An expectation value from energy bounds for a linear-plus-quartic potential in three dimensions

(a) A particle in three dimensions has H = −∇² + V with V = r⁴ + r/4 (ħ²/2m = 1). E₀ is its lowest energy. Enclose ⟨r⟩₀, the average in the eigenstate of energy E₀.
(b) As in (a), with V = r⁴ + r/2.
(c) As in (a), with V = r⁴ + 2r.

Bounds are rounded outwards (lower ones down, upper ones up). Gaps and percentages come from the rounded numbers as printed.

(a) The ground state has no node, so work among radial states. Here ∇²ψ = ψ″ + 2ψ′/r, with weight r².

If H + λO ≥ e, then E₀ + λ⟨O⟩₀ ≥ e. With an upper bound on E₀, each sign of λ bounds ⟨O⟩₀ from one side. Here O = r. The state ψ = e^(−a²r²/2) has ⟨rⁿ⁺²⟩/⟨rⁿ⟩ = (n + 3)/(2a²) and ⟨r⟩ = 2/(√π·a), and kinetic energy 3a²/2. So ⟨H⟩ = 3a²/2 + 15/(4a⁴) + 1/(2√π·a), which has a minimum near a = 1.32, and a = 4/3 gives E₀ ≤ 8/3 + 1215/1024 + 3/(8√π) < 4.065. That decimal is used below.

For real W(r), integrating ‖ψ′ + Wψ‖² by parts gives H = A†A + U, with A = d/dr + W and U = V + div W − W², where div W = W′ + 2W/r (it is enough to treat ψ that vanish near r = 0). As A†A ≥ 0, H ≥ inf U, and a number lies under U if the difference can be written with no negative term.

With λ = 2, V becomes r⁴ + 9r/4. For W = 9r/5,
  div W = 27/5 and W² = 81r²/25
  U = r⁴ − 81r²/25 + 9r/4 + 27/5
  U − 27/5 = r⁴ − 81r²/25 + 9r/4 = r²(r − 1)² + 2r(r − 53/50)² + 7r/2500 ≥ 0
so H + 2O ≥ 27/5 = 5.4. Hence ⟨O⟩₀ ≥ (27/5 − 4.065)/2 = 267/400 > 0.667.

With λ = −2, V becomes r⁴ − 7r/4. For W = 39r²/40 + 3/8,
  div W = 39r/10 + 3/(4r) and W² = 1521r⁴/1600 + 117r²/160 + 9/64
  U = 79r⁴/1600 − 117r²/160 + 43r/20 − 9/64 + 3/(4r)
  r(U − 41/20) = 79r⁵/1600 − 117r³/160 + 43r²/20 − 701r/320 + 3/4 = (r − 1)²[(r − 3/2)²(79r/1600 + 79/320) + 297r/6400 + 6299/70400] + (169/704)(r − 43/65)² ≥ 0
so H − 2O ≥ 41/20 = 2.05. Hence ⟨O⟩₀ ≤ (41/20 − 4.065)/(−2) = 403/400 < 1.008.

So 0.667 ≤ ⟨r⟩₀ ≤ 1.008, a gap of 98% of the observable's standard deviation (0.348). Numerically (uncertified) ⟨r⟩₀ ≈ 0.8754. On the same scale the lower bound misses it by 60%, and the upper by 38%.

(b) The state ψ = e^(−a²r²/2) has ⟨rⁿ⁺²⟩/⟨rⁿ⟩ = (n + 3)/(2a²) and ⟨r⟩ = 2/(√π·a), and kinetic energy 3a²/2. So ⟨H⟩ = 3a²/2 + 15/(4a⁴) + 1/(√π·a), which has a minimum near a = 1.33, and a = 4/3 gives E₀ ≤ 8/3 + 1215/1024 + 3/(4√π) < 4.277. That decimal is used below.

With λ = 2, V becomes r⁴ + 5r/2. For W = 15r/8,
  div W = 45/8 and W² = 225r²/64
  U = r⁴ − 225r²/64 + 5r/2 + 45/8
  U − 2847/512 = r⁴ − 225r²/64 + 5r/2 + 33/512 = (r − 11/10)²(r² + 11r/5 + 579/17600) + (717/8800)(r − 11/20)² ≥ 0
so H + 2O ≥ 2847/512 > 5.560. Hence ⟨O⟩₀ ≥ (2847/512 − 4.277)/2 > 0.641.

With λ = −2, V becomes r⁴ − 3r/2. For W = 39r²/40 + 17/40,
  div W = 39r/10 + 17/(20r) and W² = 1521r⁴/1600 + 663r²/800 + 289/1600
  U = 79r⁴/1600 − 663r²/800 + 12r/5 − 289/1600 + 17/(20r)
  r(U − 57/25) = 79r⁵/1600 − 663r³/800 + 12r²/5 − 3937r/1600 + 17/20 = (r − 1)²[(r − 5/3)²(79r/1600 + 621/2500) + 28r²/1875 + 23r/2250] + (1/4)(r − 4/5)² ≥ 0
so H − 2O ≥ 57/25 = 2.28. Hence ⟨O⟩₀ ≤ (57/25 − 4.277)/(−2) = 1997/2000 < 0.999.

So 0.641 ≤ ⟨r⟩₀ ≤ 0.999, a gap of 103% of the observable's standard deviation (0.346). Numerically (uncertified) ⟨r⟩₀ ≈ 0.8679. On the same scale the lower bound misses it by 66%, and the upper by 38%.

(c) The state ψ = e^(−a²r²/2) has ⟨rⁿ⁺²⟩/⟨rⁿ⟩ = (n + 3)/(2a²) and ⟨r⟩ = 2/(√π·a), and kinetic energy 3a²/2. So ⟨H⟩ = 3a²/2 + 15/(4a⁴) + 4/(√π·a), which has a minimum near a = 1.38, and a = 7/5 gives E₀ ≤ 147/50 + 9375/9604 + 20/(7√π) < 5.529. That decimal is used below.

With λ = 3, V becomes r⁴ + 5r. For W = 51r/25 + 1/10,
  div W = 153/25 + 1/(5r) and W² = 2601r²/625 + 51r/125 + 1/100
  U = r⁴ − 2601r²/625 + 574r/125 + 611/100 + 1/(5r)
  r(U − 4827/625) = r⁵ − 2601r³/625 + 574r²/125 − 4033r/2500 + 1/5 = (r − 1)²[(r − 1/4)²(r + 5/2) + 259r/10000 + 101/20000] + (43/400)(r − 3/5)² ≥ 0
so H + 3O ≥ 4827/625 > 7.723. Hence ⟨O⟩₀ ≥ (4827/625 − 5.529)/3 = 3657/5000 > 0.731.

With λ = −3, V becomes r⁴ − r. For W = 29r²/30 + 1/2,
  div W = 58r/15 + 1/r and W² = 841r⁴/900 + 29r²/30 + 1/4
  U = 59r⁴/900 − 29r²/30 + 43r/15 − 1/4 + 1/r
  r(U − 8/3) = 59r⁵/900 − 29r³/30 + 43r²/15 − 35r/12 + 1 = (r − 1)²[(r − 3/2)²(59r/900 + 59/180) + 79r/1200 + 61/400] + (11/36)(r − 3/5)² ≥ 0
so H − 3O ≥ 8/3 > 2.666. Hence ⟨O⟩₀ ≤ (8/3 − 5.529)/(−3) = 8587/9000 < 0.955.

So 0.731 ≤ ⟨r⟩₀ ≤ 0.955, a gap of 67% of the observable's standard deviation (0.336). Numerically (uncertified) ⟨r⟩₀ ≈ 0.8259. On the same scale the lower bound misses it by 28%, and the upper by 38%.